A one-dimensional mixture of four Bose gases and one Fermi gas with contact repulsion

Spinless particles fill an infinite line, with ħ = 1, total density 1 and pair potentials λc δ(x − x′). We bound the ground-state energy per particle, E, at λ = 0.05, 0.2, 1 and 5.

Species | Density | Mass | c with A | c with B | c with C | c with D | c with E
A (boson) | 0.4 | 1 | 5 | 2 | 3 | 5 | 1
B (boson) | 0.1 | 1 | 2 | 5 | 2 | 2 | 2
C (boson) | 0.1 | 1 | 3 | 2 | 4 | 2 | 2
D (boson) | 0.1 | 1 | 5 | 2 | 2 | 8 | 2
E (fermion) | 0.3 | 1 | 1 | 2 | 2 | 2 | –

Bounds on E and e(γ) are rounded outwards (lower ones down, upper ones up). Gaps come from the printed numbers.

A Lieb–Liniger gas of density n, inverse mass μ and coupling g has the energy density μn³e(γ)/2, with γ = g/(μn). Here e rises from γ at weak coupling to π²/3, and is enclosed from its integral equation, at the unrounded γ. The lowest state of any symmetry is bosonic, so this is a lower bound for any set of species that share μ and g. Split H into such pieces, where the μ's of those that hold a species add to at most its 1/mass, and the g's of those that hold a pair to at most its λc. The pieces' energies add to a lower bound. Like fermions never meet, so their coupling counts as ∞.

λ | Piece | n | μ | g | γ | e(γ) ≥ | Energy
0.05 | ABCDE | 1 | 0.069 | 0.05 | 0.725 | 0.4963 | 0.01712
0.05 | ABC | 0.6 | 0.23 | 0.04 | 0.290 | 0.2290 | 0.00569
0.05 | ABD | 0.6 | 0.048 | 0.00975 | 0.339 | 0.2623 | 0.00136
0.05 | ACD | 0.6 | 0.24 | 0.05 | 0.347 | 0.2681 | 0.00695
0.05 | BCE | 0.5 | 0.0052 | 0.00975 | 3.75 | 1.531 | 0.00050
0.05 | BDE | 0.5 | 0.021 | 0.04025 | 3.83 | 1.549 | 0.00203
0.05 | AD | 0.5 | 0.413 | 0.1 | 0.484 | 0.3562 | 0.00919
0.05 | CE | 0.4 | 0.013 | 0.04025 | 7.74 | 2.120 | 0.00088
0.05 | DE | 0.4 | 0.0031 | 0.00975 | 7.86 | 2.133 | 0.00021
0.05 | B | 0.1 | 0.6268 | 0.10025 | 1.60 | 0.9021 | 0.00028
0.05 | C | 0.1 | 0.4428 | 0.01 | 0.226 | 0.1835 | 0.00004
0.05 | D | 0.1 | 0.2059 | 0.14025 | 6.81 | 2.020 | 0.00021
0.05 | E | 0.3 | 0.8887 | ∞ | ∞ | 3.289 | 0.03946
So E ≥ 0.0839. Unused coupling: AA 0.00025, AB 0.00025, AC 0.01, AD 0.04025, BC 0.00025.
0.2 | ABCDE | 1 | 0.21 | 0.2 | 0.952 | 0.6156 | 0.0646
0.2 | ABC | 0.6 | 0.082 | 0.071 | 1.44 | 0.8388 | 0.0074
0.2 | ABD | 0.6 | 0.14 | 0.129 | 1.54 | 0.8767 | 0.0133
0.2 | ACD | 0.6 | 0.22 | 0.2 | 1.52 | 0.8684 | 0.0206
0.2 | BCE | 0.5 | 0.069 | 0.129 | 3.74 | 1.529 | 0.0066
0.2 | BDE | 0.5 | 0.035 | 0.0707 | 4.04 | 1.592 | 0.0035
0.2 | AD | 0.5 | 0.344 | 0.4 | 2.33 | 1.158 | 0.0249
0.2 | CE | 0.4 | 0.022 | 0.0707 | 8.03 | 2.149 | 0.0015
0.2 | DE | 0.4 | 0.038 | 0.1293 | 8.51 | 2.192 | 0.0027
0.2 | B | 0.1 | 0.464 | 0.4003 | 8.63 | 2.203 | 0.0005
0.2 | C | 0.1 | 0.397 | 0.1293 | 3.26 | 1.417 | 0.0003
0.2 | D | 0.1 | 0.013 | 0.471 | 362 | 3.253 | 0.00002
0.2 | E | 0.3 | 0.626 | ∞ | ∞ | 3.289 | 0.0278
So E ≥ 0.173. Unused coupling: AC 0.129, AD 0.071, BD 0.0003, BE 0.0003, CE 0.0003.
1 | ABCDE | 1 | 0.43 | 1 | 2.33 | 1.158 | 0.2490
1 | ABCD | 0.7 | 0.28 | 1 | 5.10 | 1.785 | 0.0857
1 | AC | 0.5 | 0.11 | 1 | 18.2 | 2.676 | 0.0184
1 | AD | 0.5 | 0.179 | 2 | 22.3 | 2.775 | 0.0310
1 | BE | 0.4 | 0.28 | 1 | 8.93 | 2.228 | 0.0200
1 | CE | 0.4 | 0.179 | 1 | 14.0 | 2.529 | 0.0145
1 | DE | 0.4 | 0.11 | 1 | 22.7 | 2.783 | 0.0098
1 | B | 0.1 | 0.01 | 2 | 2000 | 3.283 | 0.00002
1 | D | 0.1 | 0.001 | 3 | 30000 | 3.288 | 2×10⁻⁶
1 | E | 0.3 | 0.001 | ∞ | ∞ | 3.289 | 0.00004
So E ≥ 0.428. Unused coupling: AD 1.
5 | ABCDE | 1 | 0.88 | 5 | 5.68 | 1.874 | 0.825
5 | ABCD | 0.7 | 0.118 | 5 | 60.5 | 3.083 | 0.062
5 | A | 0.4 | 0.002 | 15 | 18800 | 3.288 | 0.0002
5 | B | 0.1 | 0.002 | 15 | 75000 | 3.288 | 3×10⁻⁶
5 | C | 0.1 | 0.002 | 10 | 50000 | 3.288 | 3×10⁻⁶
5 | D | 0.1 | 0.002 | 30 | 150000 | 3.288 | 3×10⁻⁶
5 | E | 0.3 | 0.12 | ∞ | ∞ | 3.289 | 0.005
So E ≥ 0.89. Unused coupling: AC 5, AD 15, BE 5, CE 5, DE 5.

From above, a group of species shares one Lieb–Liniger wavefunction, with μ averaged over its particles and g over its pairs. Groups that overlap are independent, and add the mean field λc n n′ for each two of their species. Separate domains divide the line; n is then the density inside one, and its energy is weighted by its share.

λ | Group | Domain (share) | n | μ | g | γ | e(γ) ≤ | Energy
0.05 | ACD | 1 (1) | 0.6 | 1 | 2/9 | 0.370 | 0.2836 | 0.03063
0.05 | B | 1 (1) | 0.1 | 1 | 0.25 | 2.50 | 1.212 | 0.00061
0.05 | E | 1 (1) | 0.3 | 1 | ∞ | ∞ | 3.290 | 0.04442
Mean field adds 0.02100, so E ≤ 0.0967.
0.2 | ACD | 1 (1) | 0.6 | 1 | 8/9 | 1.48 | 0.8548 | 0.0923
0.2 | B | 1 (1) | 0.1 | 1 | 1 | 10.0 | 2.311 | 0.0012
0.2 | E | 1 (1) | 0.3 | 1 | ∞ | ∞ | 3.290 | 0.0444
Mean field adds 0.0840, so E ≤ 0.222.
1 | A | 1 (0.68) | 10/17 | 1 | 5 | 8.50 | 2.193 | 0.1518
1 | E | 1 (0.68) | 15/34 | 1 | ∞ | ∞ | 3.290 | 0.0961
1 | BCD | 2 (0.32) | 15/16 | 1 | 29/9 | 3.44 | 1.461 | 0.1926
Mean field adds 0.1765, so E ≤ 0.617.
5 | ABCD | 1 (0.68) | 35/34 | 1 | 135/7 | 18.7 | 2.693 | 0.999
5 | E | 2 (0.32) | 15/16 | 1 | ∞ | ∞ | 3.290 | 0.434
So E ≤ 1.44.

Method | λ = 0.05 | λ = 0.2 | λ = 1 | λ = 5
E ≥, pieces of one species (0.04 s per λ) | 0.0604 | 0.086 | 0.127 | 0.14
E ≥, pieces of up to two species (0.2 s) | 0.0721 | 0.130 | 0.263 | 0.38
E ≥, pieces of up to three species (0.4 s) | 0.0828 | 0.167 | 0.377 | 0.57
E ≥, pieces of up to four species (0.4 s) | 0.0835 | 0.170 | 0.405 | 0.76
E ≥, pieces of up to five species (0.5 s) | 0.0839 | 0.173 | 0.428 | 0.89
E ≤, all independent | 0.0985 | 0.239 | 0.888 | 3.95
E ≤, one group | 1.6450 | 1.645 | 1.645 | 1.65
E ≤, all apart | 0.2584 | 0.524 | 1.061 | 1.49
E ≤, best grouping | 0.0967 | 0.222 | 0.617 | 1.44
best gap/upper bound | 13% | 22% | 31% | 38%